The ground-state spin of Fe₄Cr₄ as a pair of butterflies linked at the wing tips

Sites 1, 2, 5, 6 are Fe³⁺ (s = 5/2); sites 3, 4, 7, 8 are Cr³⁺ (s = 3/2). H = Σ J Sᵢ·Sⱼ over 12 bonds (model values, cm⁻¹):
J = 50 on 1–2, 5–6
J = 30 on 1–3, 1–4, 2–3, 2–4, 5–7, 5–8, 6–7, 6–8
J = 12 on 3–7, 4–8
Without diagonalizing, which total spin from 0 to 16 has the least energy E(S)? M is the total Sᶻ.

Bounds are rounded outwards (lower ones down, upper ones up). Differences and the percentage come from the printed bounds.

Lieb–Mattis fails on the loop 1–2–3–1, with its 3 antiferromagnetic bonds. A best collinear state turns 2, 3, 4, 5 down and frustrates 2–3, 2–4, 6–7, 6–8, for an energy −1579 + 2×450 = −679 and |M| = 0.

S(A) sums the spins on the sites A, and a ⊗ b → c gives the sizes of two spins and of their sum. In a coupled state Sᵢ acts as gᵢS(A) (projection theorem), with g = 1 at first. Joining A to B adds the energy K times the product S(A)·S(B), where K = Σ J gᵢgⱼ over the bonds between them:
  Align S(3,4) to 3: g = 1/2.
  Align S(7,8) to 3: g = 1/2.
  S₅ with S₆, 5/2 ⊗ 5/2 → 2: product (6 − 8.75 − 8.75)/2 = −5.75, K = 50, energy −287.5; g scales by 1/2 and 1/2.
  S₁ with S₂, 5/2 ⊗ 5/2 → 2: product (6 − 8.75 − 8.75)/2 = −5.75, K = 50, energy −287.5; g scales by 1/2 and 1/2.
  S(1,2) with S(3,4), 2 ⊗ 3 → 1: product (2 − 6 − 12)/2 = −8, K = 4×30×(1/2)×(1/2) = 30, energy −240; g scales by (6 − 8)/2 = −1 and 2.
  S(5,6) with S(7,8), 2 ⊗ 3 → 1: product (2 − 6 − 12)/2 = −8, K = 4×30×(1/2)×(1/2) = 30, energy −240; g scales by (6 − 8)/2 = −1 and 2.
  S(1,2,3,4) with S(5,6,7,8), 1 ⊗ 1 → 0: product (0 − 2 − 2)/2 = −2, K = 2×12 = 24, energy −48.
So min E ≤ −2×287.5 − 2×240 − 48 = −1103, with S = 0. A matrix-product state certifies E(0) ≤ −1107.4. Any sector with a lower bound above that is out.

Split H − 87.5M into solvable pieces, whose minima add up to a lower bound. M′ is a piece's own M:
  12 S₃·S₇ − 25M′ is least at 3/2 ⊗ 3/2 → 2: 12×(−0.75) − 25×2 = −59; likewise S₄·S₈
  5 S₁·S(3,4) − 12.5M′ is least at 5/2 ⊗ 3 → 3/2: 5×(−8.5) − 12.5×(3/2) = −61.25; likewise S₂·S(3,4), S₅·S(7,8) and S₆·S(7,8)
  12.5 S(1,2,3)² − 37.5M′ is least at spin 1/2: 12.5×0.75 − 37.5×(1/2) = −9.375; likewise S(1,2,4)², S(5,6,7)² and S(5,6,8)²
Bonds in several pieces get their full J: 2×25 = 50 on 1–2; 25 + 5 = 30 on 1–3 (and bonds equivalent by symmetry). The pieces' fields total 2×37.5 + 12.5 = 87.5 on 1, 2, 5, 6; 37.5 + 25 + 2×12.5 = 87.5 on 3, 4, 7, 8. Subtract the squares' s(s+1) terms, 1062.5. The sum is −2×59 − 4×61.25 − 4×9.375 − 1062.5 = −1463, so at M = S, E(S) ≥ −1463 + 87.5S. That reaches −1107.4 at S ≈ 4.06, and excludes S ≥ 5.

A moment bound minimizes ⟨H⟩ requiring only ⟨O†O⟩ ≥ 0 for spin polynomials O of a given degree (at degree 3, scalars and vectors on connected sites), and that S² acts as S(S+1) in the moments used. Optimality adds two facts about a sector's lowest state: ⟨[H, Sᵢ·Sⱼ×Sₖ]⟩ = 0, and ⟨[O, [H, O]]⟩ ≥ 0 for O = Σ c Sᵢ·Sⱼ. Certified bounds on E(S) (costs are for S = 0), with a dash where one wasn't run:
S | multiplets | degree 1 (7 moments, <0.1 s) ≥ | degree 2 (67, <0.1 s) ≥ | + optimality (67, <0.1 s) ≥ | + degree 3 (227, 0.2 s) ≥ | trial ≤
0 | 852 | −1235.1 | −1113.2 | −1112.9 | −1111.6 | −1107.4
1 | 2428 | −1220.1 | −1101.6 | −1101.0 | −1098.3 | −1091.7
2 | 3652 | −1190.1 | −1077.1 | – | – | –
3 | 4378 | −1145.1 | −1038.3 | – | – | –
4 | 4566 | −1085.1 | – | – | – | –
The spins not listed are already excluded.

Degree 1 removes S = 4; degree 2 removes S = 1, 2 and 3. E(0) is enclosed to 4.2 cm⁻¹ (0.38% of 1107.4). So the ground state has S = 0, as the collinear state suggests. The lowest level of another spin lies between −1098.3 + 1107.4 = 9.1 and −1091.7 + 1111.6 = 19.9 cm⁻¹ higher.

Uncertified, symmetrized ⟨Sᵢ·Sⱼ⟩ at S = 0 in the last relaxation (trial state in brackets), for one bond of each symmetry class: −6.39 (−5.75) on 1–2, −1.71 (−1.98) on 1–3, −2.53 (−2.35) on 3–7.